Two bosons and an impurity in a one-dimensional trap

Two identical bosons A of mass 4 and an atom B of mass 3 move on a continuous line, each in a harmonic trap with ħ = ω = 1. Pairs repel by gδ(x − x′), with g(AA) = 10 and g(AB) = 5. E is the lowest level of even parity of the internal motion, without the centre of mass's ½.

Bounds are rounded outwards (lower ones down, upper ones up). Gaps come from the printed numbers.

In mass-scaled coordinates this is a plane oscillator, where a pair of reduced mass μ makes a δ line of strength γ = g√μ: 10√2 = 14.142 for AA and 5√(12/7) = 6.5465 for AB. Each ordering fills a wedge of angle φ, with cos²φ = 2 × (12/7)/4² = 3/14 (62.425°) for AAB and cos²φ = (12/7) × (12/7)/3² = 16/49 (55.150°) for ABA. Free levels are 1, 3, 3, 5, 5, 5, 7, 7, …, and hard cores on all three pairs give 1 + 180°/62.425° in AAB, so 1 ≤ E ≤ 3.884.

In the free state with (0, 0) quanta along and across AA, √π V = 14.142 + 2 × 6.5465 ≈ 27.235, so first order estimates 1 + 27.235/√π = 16.366, beyond even the hard-core value.

Weinstein weakens each line by letting it act on only n Hermite modes. With G their free resolvent, each negative eigenvalue of 1/γ + G(ε) is a level lifted above ε. Take ε = 2.43 and the mode exp(−x²/2), which leaves 1.93 for the motion across. On one line G = Γ(−0.715)/2Γ(−0.215) = 0.40179. Between lines √π G = Σⱼ C(2j, j) 4⁻ʲ cos²ʲφ/(2j + 1 − ε):
AA and AB: −1/1.43 + (3/28)/0.57 + (27/1568)/2.57 + 0.00307/4.57 + 0.000577/6.57 + …, so the whole series gives G = −0.28427
AB and the other AB: −1/1.43 + (8/49)/0.57 + (96/2401)/2.57 + 0.0109/4.57 + 0.00311/6.57 + …, so G = −0.22247.
On AA and the normalized sum of the AB modes (whose coupling to AA gains √2), 1/γ + G = [[0.07071 + 0.40179, −0.40202], [−0.40202, 0.15275 + 0.40179 − 0.22247]], with eigenvalues −0.0058 and 0.810. Of one free level under 2.43, none can stay, so E ≥ 2.43. At 2.48, [[0.536, −0.369], [−0.369, 0.425]] lifts zero of one, too few.

Rayleigh–Ritz with polynomials in each wedge's polar coordinates gives upper bounds. Gaps are relative to the shift from 1, about 2.55.
n | trial functions | lower | upper | gap | time
1 | hard cores | 2.43 | 3.89 | 57% | 40 ms
2 | 15 | 3.514 | 3.574 | 2.4% | 80 ms
4 | 45 | 3.5431 | 3.5452 | 0.082% | 70 ms
8 | 91 | 3.54480 | 3.54517 | 0.015% | 80 ms
16 | 191 | 3.545079 | 3.545164 | 0.0033% | 0.15 s
32 | 305 | 3.545140 | 3.545164 | 0.00094% | 0.33 s
So 3.545140 ≤ E ≤ 3.545164. Eight modes give 2.315 without AA (whose trial ⟨V⟩ is 0.096) and 1.922 without AB (whose trial ⟨V⟩ is 0.271).

The same methods enclose the other low levels of this symmetry.
level | free | bounds (lower at n = 8) | all cores hard
second | 3 | [4.048050, 4.048060] | 1 + 180°/55.150° ≈ 4.264 in ABA
third | 3 | [5.4697, 5.4715] | 3 + 180°/62.425° ≈ 5.883 in AAB
fourth | 5 | [6.021710, 6.021736] | 3 + 180°/55.150° ≈ 6.264 in ABA
fifth | 5 | [6.452012, 6.452014] | 1 + 360°/62.425° ≈ 6.767 in AAB
sixth | 5 | [7.4029, 7.4079] | 5 + 180°/62.425° ≈ 7.883 in AAB

Scaling all couplings:
g(AA), g(AB) | lower at n = 16 | upper
1, 0.5 | 2.02750 | 2.02777
5, 2.5 | 3.20244 | 3.20271
20, 10 | 3.727150 | 3.727173
100, 50 | 3.8558596 | 3.8558616